Branching on symmetry in a 2-RDM bound: 8 electrons in 6 orbitals of cyclobutanone

Cyclobutanone (C₄H₆O, SMILES O=C1CCC1, with its heavy atoms numbered from the left). Its heavy atoms lie in the yz plane. Bond lengths in Å: O–C2 1.20; C2–C5 1.51. We keep 8 electrons in 6 atom-centred combinations of RHF/6-31G orbitals, and freeze the other 30. They are 1 = sp(O), 2 = sp(C2→C5), 3 = sp(C5→C2), 4 = px(O), 5 = px(C2), 6 = py(O).

H = Σ h_pq E_pq + ½ Σ (pq|rs)(E_pq E_rs − δ_qr E_ps), where E_pq = a_p†a_q + b_p†b_q, and a and b annihilate up and down electrons. Our bounds are for this finite model, defined by these rounded integrals, with h_pq = h_qp, (pq|rs) = (qp|rs) = (rs|pq) and all others zero. Repulsion integrals under 2 were replaced by their mean field. All energies are in millihartree.
h11 = −4644, h22 = −3215, h33 = −2408, h44 = −4363, h55 = −3037, h66 = −4318, h12 = 32, h13 = −16, h16 = −12, h23 = −451, h26 = −120, h36 = −7, h45 = −104
(11|11) = 883, (11|22) = 313, (11|33) = 212, (11|44) = 748, (11|55) = 324, (11|66) = 728, (22|22) = 833, (22|33) = 492, (22|44) = 353, (22|55) = 631, (22|66) = 359, (33|33) = 776, (33|44) = 234, (33|55) = 372, (33|66) = 237, (44|44) = 813, (44|55) = 371, (44|66) = 714, (55|55) = 639, (55|66) = 364, (66|66) = 774
(12|12) = 2, (14|14) = 115, (15|15) = 3, (16|16) = 109, (23|23) = 14, (25|25) = 70, (26|26) = 5, (35|35) = 2, (45|45) = 6, (46|46) = 40, (56|56) = 2
(11|12) = 4, (11|13) = 5, (11|16) = −5, (11|23) = −3, (11|26) = −7, (11|36) = 12, (11|45) = −22, (22|12) = −2, (22|13) = −5, (22|16) = 6, (22|23) = 21, (22|26) = −18, (22|45) = −14, (33|13) = −7, (33|16) = 8, (33|23) = 15, (33|26) = −11, (33|36) = 5, (33|45) = −9, (44|13) = 3, (44|16) = −3, (44|23) = −3, (44|36) = 10, (44|45) = −16, (55|13) = −5, (55|26) = −6, (55|36) = −2, (55|45) = −8, (66|13) = 3, (66|16) = −2, (66|23) = −3, (66|36) = 11, (66|45) = −13
(12|16) = −7, (13|16) = 3, (14|15) = −10, (14|24) = −3, (14|25) = 6, (14|35) = 2, (15|25) = −7, (16|23) = 2, (16|26) = −3, (16|36) = 2, (23|26) = −2, (24|25) = −5, (25|35) = 3, (25|46) = 4, (25|56) = −4, (26|45) = 3

We want a narrow window on the energy E of the lowest singlet. Does symmetry help more than further positivity conditions? The variational 2-RDM (two-electron reduced density matrix) lower bound, or bootstrap, is a semidefinite program. Its unknowns are the one- and two-body moments (expectation values), and it minimizes ⟨H⟩ under conditions that the true state meets. The moments that it finds, the minimizer, need not be those of any state. They can be taken real, and averaged over spin rotations and the changes of orbitals' signs that leave H unchanged. We start with the sum rules ⟨N⟩ = 8, ⟨E_pq N⟩ = 8⟨E_pq⟩ and ⟨S²⟩ = 0, and with ⟨O†O⟩ ≥ 0 for every O that removes two electrons (the P condition), adds two (Q) or moves one (G). Our plan from the start is to branch on a symmetry. In the first step we compare that with some cheap conditions, and then we set a target for the gap. At each later step we try further conditions, going on to larger ones, up to a limit, if none gains much. We shortlist them by their results, and from that list keep the cheapest that meets the target, or else the cheapest that gains at least three quarters as much as the best.

For orbital 1, say, α1 = a1†a1, β1 = b1†b1, α1′ = 1 − α1, n1 = E11, q1 = n1 − 1, S1 is its spin, and s1 projects on single occupation. A configuration lists the number of electrons in each orbital. The upper bound comes from a trial state, here the lowest singlet eigenvector, at −18877.689. Its main configurations, with their weights rounded down, are 211112 33.7%, 211202 17.5%, 202112 12.5%, 220112 11.3%, 220202 6.7%, 202202 5.7%. Numbers are computed in floating point unless they are called proved. Proved bounds are rounded outwards. Unproved energies and gains can be off by 1 in their last digit, as we round them so that they add up. Working uses the printed numbers, an expectation value given without working uses the unrounded moments, and a 0 may be a small number rounded.

Step 1. P, Q and G give −18879.501, which leaves a gap of 1.812. We show a few of the moments, rounded, in units of 10⁻⁴. We mostly pick ones that differ a lot from the trial state's, or that a test below depends on.
moment | meaning | trial state | minimizer
S2·S4 | spin correlation of sp(C2→C5) and px(O) | −156 | −246
S2·S5 | spin correlation of sp(C2→C5) and px(C2) | 147 | 238
S3·S4 | spin correlation of sp(C5→C2) and px(O) | 143 | 230
S3·S5 | spin correlation of sp(C5→C2) and px(C2) | −151 | −238
S5·S6 | spin correlation of px(C2) and py(O) | −3 | −12
E52² | a pair from sp(C2→C5) to px(C2) | −98 | −123
E42E52 | electrons from sp(C2→C5) to px(O) and from sp(C2→C5) to px(C2) | 65 | 174
Against the trial state, the minimizer changes the terms of H that move no electrons by −3.42. Among the others, it saves most on moving a pair from sp(C2→C5) to px(C2) (−0.18), then two electrons from sp(C2→C5) to px(O) and px(C2) (−0.11), then a pair from py(O) to px(O) (−0.10).

Erdahl's T2 condition is ⟨O†O + OO†⟩ ≥ 0 for any sum O of products of a creator followed by two annihilators. The three-body terms cancel. Braces limit O to some orbitals. Three sets in braces give the orbitals for each of O's three factors. Doublet or quartet limits O to that spin.
A condition's cost is its number of Lagrange multipliers: one for an equation or inequality, and r(r + 1)/2 for each spin block with r rows, which makes 2034 for P, Q and G. Its least eigenvalue is that of its matrix at the current minimizer, in the moments' units, with a row for each distinct product of operators. Its gain is the rise in the bound when we add it and solve again.
To search for good orbitals for a type of condition, we estimate the gains of many choices, solve with up to three of the most promising, and list the best. Other candidates may just take the orbitals of a numbered test. In all we solve with 7 conditions, and list 3.
condition | cost | least eigenvalue | gain
quartet T2 on {2,3,4} | 45 | −4.8 | 0.082
quartet T2 on {2,3,4,6}†{2,4,5}{3,4,5} | 300 | −11 | 0.759
T2 on {4,5}†{2,3}{1,2,6} | 308 | −15 | 0.559

Now consider symmetry. Every term of H changes the number of electrons in {4,5} by an even amount, so an eigenstate can be taken to have a definite parity there, which is that of the number of singly occupied orbitals.
{4,5} is even in the trial state, which requires s4 − s5 = 0. The minimizer has ⟨s4 − s5⟩ = 6080 − 6088 = −8, which shows that it mixes in the other parity.

We can ask that a few orbitals have a positive reduced density matrix, with only the electron numbers and spins that the other orbitals can complete. Its higher moments are new unknowns, shared with any other condition on those orbitals.
We can add the density matrix of such a set with both parities, or branch: solve once with only its even states and once with only its odd ones, and take the lower of the two bounds.
orbitals | both parities | even | odd | gain
{4,5} | −18879.501 | −18879.260 | −18625.389 | 0.241
As planned, we branch on {4,5}, which gains less than the best of the conditions above, even though we put a low cap on their cost. Adding all of T1 instead, as defined below, would gain 1.469 at a cost of 2695. The odd branch is already above the trial state, so only the even one needs more work, and its gap is 1.571. We set a target of 0.3. From now on, a density matrix keeps only the states that can occur in that branch.

Step 2.
moment | meaning | trial state | minimizer
S2·S5 | spin correlation of sp(C2→C5) and px(C2) | 147 | 221
S3·S4 | spin correlation of sp(C5→C2) and px(O) | 143 | 216
S4·S5 | spin correlation of px(O) and px(C2) | −4531 | −4555
E52² | a pair from sp(C2→C5) to px(C2) | −98 | −126
E42E52 | electrons from sp(C2→C5) to px(O) and from sp(C2→C5) to px(C2) | 65 | 179

To find the numbered tests, we scan thousands of simple inequalities at the minimizer, and pick a few that it breaks, favouring short ones with a large estimated gain.

T2′ extends T2 by letting each of its two squares add its own single annihilators, on any of the same orbitals, to O.
(1) This tests the spins and occupations of sp(C2→C5), px(O) and px(C2) with the T2′ operators u = E52a5, v = a4E42 and w = n5a2, writing (u,v) for ⟨u†v + vu†⟩.
(u,u) = ⟨½ + ½ q5 + ½ s5 − 2 S2·S5⟩ = 6213
(v,v) = ⟨½ − ½ q4 + ½ s4 − 2 S2·S4⟩ = 7082
(w,w) = ⟨2 + 2 q5 − s5⟩ = 8394
(u,v) = ⟨−¼ + ¼ q4 − ¼ q5 + ¼ q4q5 + S4·S5⟩ = −6640
(u,w) = ⟨−1 − q5 + ½ s5⟩ = −4197
(v,w) = ⟨½ − ½ q4 + ½ q5 − ½ q4q5⟩ = 4169
For O = 20u + 18v + w, (O,O) = 400(6213) + 324(7082) + 8394 + 720(−6640) + 40(−4197) + 36(4169) = −10434, which is impossible. The trial state gives 10734.

T1 is like T2, but for products of three annihilators.
(2) This tests the spins and occupations of sp(C2→C5), px(O) and px(C2) with the T1 operators u = b2a4a5, v = a2a4b5 and w = a2b4a5.
(u,u) = ⟨β2α4α5 + β2′α4′α5′⟩ = ⟨¼ + ¼ q2q4 + ¼ q2q5 + ¼ q4q5 − ⅓ S2·S4 − ⅓ S2·S5 + ⅓ S4·S5⟩ = 2500 + ¼(352) + ¼(−360) + ¼(−3898) − ⅓(−221) − ⅓(221) + ⅓(−4555) ≈ 5.2
(v,v) = ⟨α2α4β5 + α2′α4′β5′⟩ = ⟨¼ + ¼ q2q4 + ¼ q2q5 + ¼ q4q5 + ⅓ S2·S4 − ⅓ S2·S5 − ⅓ S4·S5⟩ = 2500 + ¼(352) + ¼(−360) + ¼(−3898) + ⅓(−221) − ⅓(221) − ⅓(−4555) = 2894.5
(w,w) = ⟨α2β4α5 + α2′β4′α5′⟩ = ⟨¼ + ¼ q2q4 + ¼ q2q5 + ¼ q4q5 − ⅓ S2·S4 + ⅓ S2·S5 − ⅓ S4·S5⟩ = 2500 + ¼(352) + ¼(−360) + ¼(−3898) − ⅓(−221) + ⅓(221) − ⅓(−4555) ≈ 3189
(u,v) = ⟨−a2†b5†b2a5⟩ = ⟨⅔ S2·S5⟩ = ⅔(221) ≈ 147
(u,w) = ⟨−a2†b4†b2a4⟩ = ⟨⅔ S2·S4⟩ = ⅔(−221) ≈ −147
(v,w) = ⟨−a4†b5†b4a5⟩ = ⟨⅔ S4·S5⟩ = ⅔(−4555) ≈ −3037
For O = 15u − 8v − 7w, (O,O) = 225(5.2) + 64(2894.5) + 49(3189) − 240(147) − 210(−147) + 112(−3037) = −1875, which is impossible. The trial state gives 2390.

A density matrix has a row for each allowed state. Higher moments are chosen to make the least eigenvalue as large as possible, even where kept conditions share them.
We solve with 16 conditions, and list 9.
condition | cost | least eigenvalue | gain
T1 on {2}{4}{5} | 4 | −5.6 | 0.065
(1) with any coefficients | 6 | −14 | 0.149
T2 on {1,2} | 39 | 0.45 | 0.000
density matrix of {2,3,5} | 80 | −2.1 | 0.846
T2′ on {4,5}†{2}{4,5} | 115 | −15 | 0.283
T2 on {4,5}†{2,3}{4,5} | 172 | −27 | 0.599
T1 on {2,3,4,5} | 220 | −17 | 0.462
quartet T2 on {2,3,4,6}†{2,4,5}{3,4,5} | 300 | −15 | 0.918
quartet T2 on {2,3,4,5} | 300 | −19 | 0.882
We keep the density matrix of {2,3,5}, and the gap falls to 0.725.

Step 3. The unit is now 10⁻⁵.
moment | meaning | trial state | minimizer
S2·S5 | spin correlation of sp(C2→C5) and px(C2) | 1472 | 1718
S3·S4 | spin correlation of sp(C5→C2) and px(O) | 1429 | 1680
E26 | an electron from py(O) to sp(C2→C5) | 24235 | 24317
E52² | a pair from sp(C2→C5) to px(C2) | −978 | −1301
E32q5 | an electron from sp(C2→C5) to sp(C5→C2), times excess electrons in px(C2) | −25813 | −25557

(3) This tests the amplitude for moving two electrons from sp(C2→C5) and px(O) to sp(C5→C2) and px(C2) with the T1 operators u = b2a4a5, v = b3a4a5, w = a2a4b5 and x = a3a5b5.
(u,u) = ⟨β2α4α5 + β2′α4′α5′⟩ = ⟨¼ + ¼ q2q4 + ¼ q2q5 + ¼ q4q5 − ⅓ S2·S4 − ⅓ S2·S5 + ⅓ S4·S5⟩ = 67
(v,v) = ⟨β3α4α5 + β3′α4′α5′⟩ = ⟨¼ + ¼ q3q4 + ¼ q3q5 + ¼ q4q5 − ⅓ S3·S4 − ⅓ S3·S5 + ⅓ S4·S5⟩ = 76
(w,w) = ⟨α2α4β5 + α2′α4′β5′⟩ = ⟨¼ + ¼ q2q4 + ¼ q2q5 + ¼ q4q5 + ⅓ S2·S4 − ⅓ S2·S5 − ⅓ S4·S5⟩ = 29203
(x,x) = ⟨α3α5β5 + α3′α5′β5′⟩ = ⟨½ − ½ s5 + ½ q3q5⟩ = 19630
(u,v) = ⟨−b3†b2 + b3†b2α4 + b3†b2α5⟩ = ⟨⅙ E32 + ⅓ E32q4 + ⅓ E32q5 + ⅙ E42E34 + ⅙ E52E35⟩ = 44
(u,w) = ⟨−a2†b5†b2a5⟩ = ⟨⅔ S2·S5⟩ = 1145
(u,x) = ⟨a3†b5†b2a4⟩ = ⟨⅙ E32E54 + ⅓ E52E34⟩ = 732
(v,w) = ⟨−a5†b3†b5a2⟩ = ⟨−⅙ E32 − ⅙ E32q5 − ⅓ E52E35⟩ = −20
(v,x) = ⟨a3†b5†b3a4⟩ = ⟨⅙ E54 + ⅙ E54q3 + ⅓ E34E53⟩ = 319
(w,x) = ⟨a3†a5†a4a2⟩ = ⟨⅙ E32E54 − ⅙ E52E34⟩ = 21766
For O = 9u − 7v − w + x, (O,O) = 81(67) + 49(76) + 29203 + 19630 − 126(44) − 18(1145) + 18(732) + 14(−20) − 14(319) − 2(21766) = −3272, which is impossible. The trial state gives 3859. Mixing in 3272/7131 ≈ 46% of the trial state would repair it, so alone it can close at most that much of the gap.

We solve with 16 conditions, and list 8.
condition | cost | least eigenvalue | gain
(3) alone | 1 | – | 0.013
T1 on {5}{2,3}{4,5} | 24 | −66 | 0.042
density matrix of {2,4,5} | 33 | −34 | 0.276
T2 on {1,2} | 39 | 8.7 | 0.000
quartet T2 on {2,4,5} | 45 | −31 | 0.075
T2 on {4,5}†{2,3}{4,5} | 172 | −138 | 0.200
T1 on {2,3,4,5} | 220 | −112 | 0.101
quartet T2 on {2,3,4,6}†{2,4,5}{3,4,5} | 300 | −82 | 0.222
We keep the density matrix of {2,4,5}, and the gap falls to 0.449.

Step 4. The unit is now 10⁻⁴.
moment | meaning | trial state | minimizer
q3q5 | excess electrons in sp(C5→C2) times excess electrons in px(C2) | −14 | −6
S2·S6 | spin correlation of sp(C2→C5) and py(O) | −207 | −213
S3·S4 | spin correlation of sp(C5→C2) and px(O) | 143 | 147
E26 | an electron from py(O) to sp(C2→C5) | 2423 | 2433
E46² | a pair from py(O) to px(O) | −38 | −58
Against the trial state, the minimizer changes the terms of H that move no electrons by −0.36. Among the others, it saves most on moving an electron from py(O) to sp(C2→C5) (−0.25), then a pair from py(O) to px(O) (−0.08).

We solve with 35 conditions, and list 12. From a long list like this one we also drop some at random, but never the best of all.
condition | cost | least eigenvalue | gain
T2 on {1,2} | 39 | 1.0 | 0.000
density matrix of {2,3,6} | 91 | −0.29 | 0.074
T2 on {2,3,6}†{2,6}{3,6} | 276 | −1.2 | 0.018
quartet T2 on {2,3,5,6} | 300 | −2.6 | 0.049
quartet T2 on {2,3,4,6}†{2,4,5}{3,4,5} | 300 | −1.0 | 0.004
density matrix of {2,3,5,6} | 360 | −0.43 | 0.175
T2′ on {2,3,6} | 606 | −2.0 | 0.027
T2 on {2,3,5,6}†{2,3,6}{2,3,5,6} | 2130 | −2.6 | 0.062
T2′ on {1,2,3,4,5,6}†{2,5}{3,4} | 2130 | −2.0 | 0.082
all of T1 | 2695 | −8.5 | 0.178
quartet T2 | 4095 | −8.7 | 0.272
T2 on {1,2,3,4,5,6}†{2,3,4,5}{2,3,4,5} | 5322 | −8.4 | 0.123
The last addition has cut the gain of quartet T2 on {2,3,4,6}†{2,4,5}{3,4,5} from 0.222 to 0.004. We keep the density matrix of {2,3,5,6}, and the gap falls to 0.274.

That meets the target. Without branching, the same additions and the density matrix of {4,5} with both parities would leave 0.275. For comparison, the even branch would leave 0.295 with all of T1 at a cost of 2695, or 0.009 with all of T2′ at a cost of 30201.

For the conditions that we kept, the Lagrange multipliers write H as a constant plus terms with nonnegative expectation values (a sum-of-squares certificate, too long to print). Rounding them and the trial state, checking in exact arithmetic and rounding the result outwards proves that the odd branch is at least −18625.389, and that −18877.964 ≤ E ≤ −18877.689.
Evaluating the certificate in the trial state shows where the remaining gap is, rounded so as to add up: 0.016 in P, 0.050 in Q, 0.172 in G, 0.001 in the density matrix of {2,3,5}, 0.009 in the density matrix of {2,4,5} and 0.026 in the density matrix of {2,3,5,6}. The other condition has under 0.001.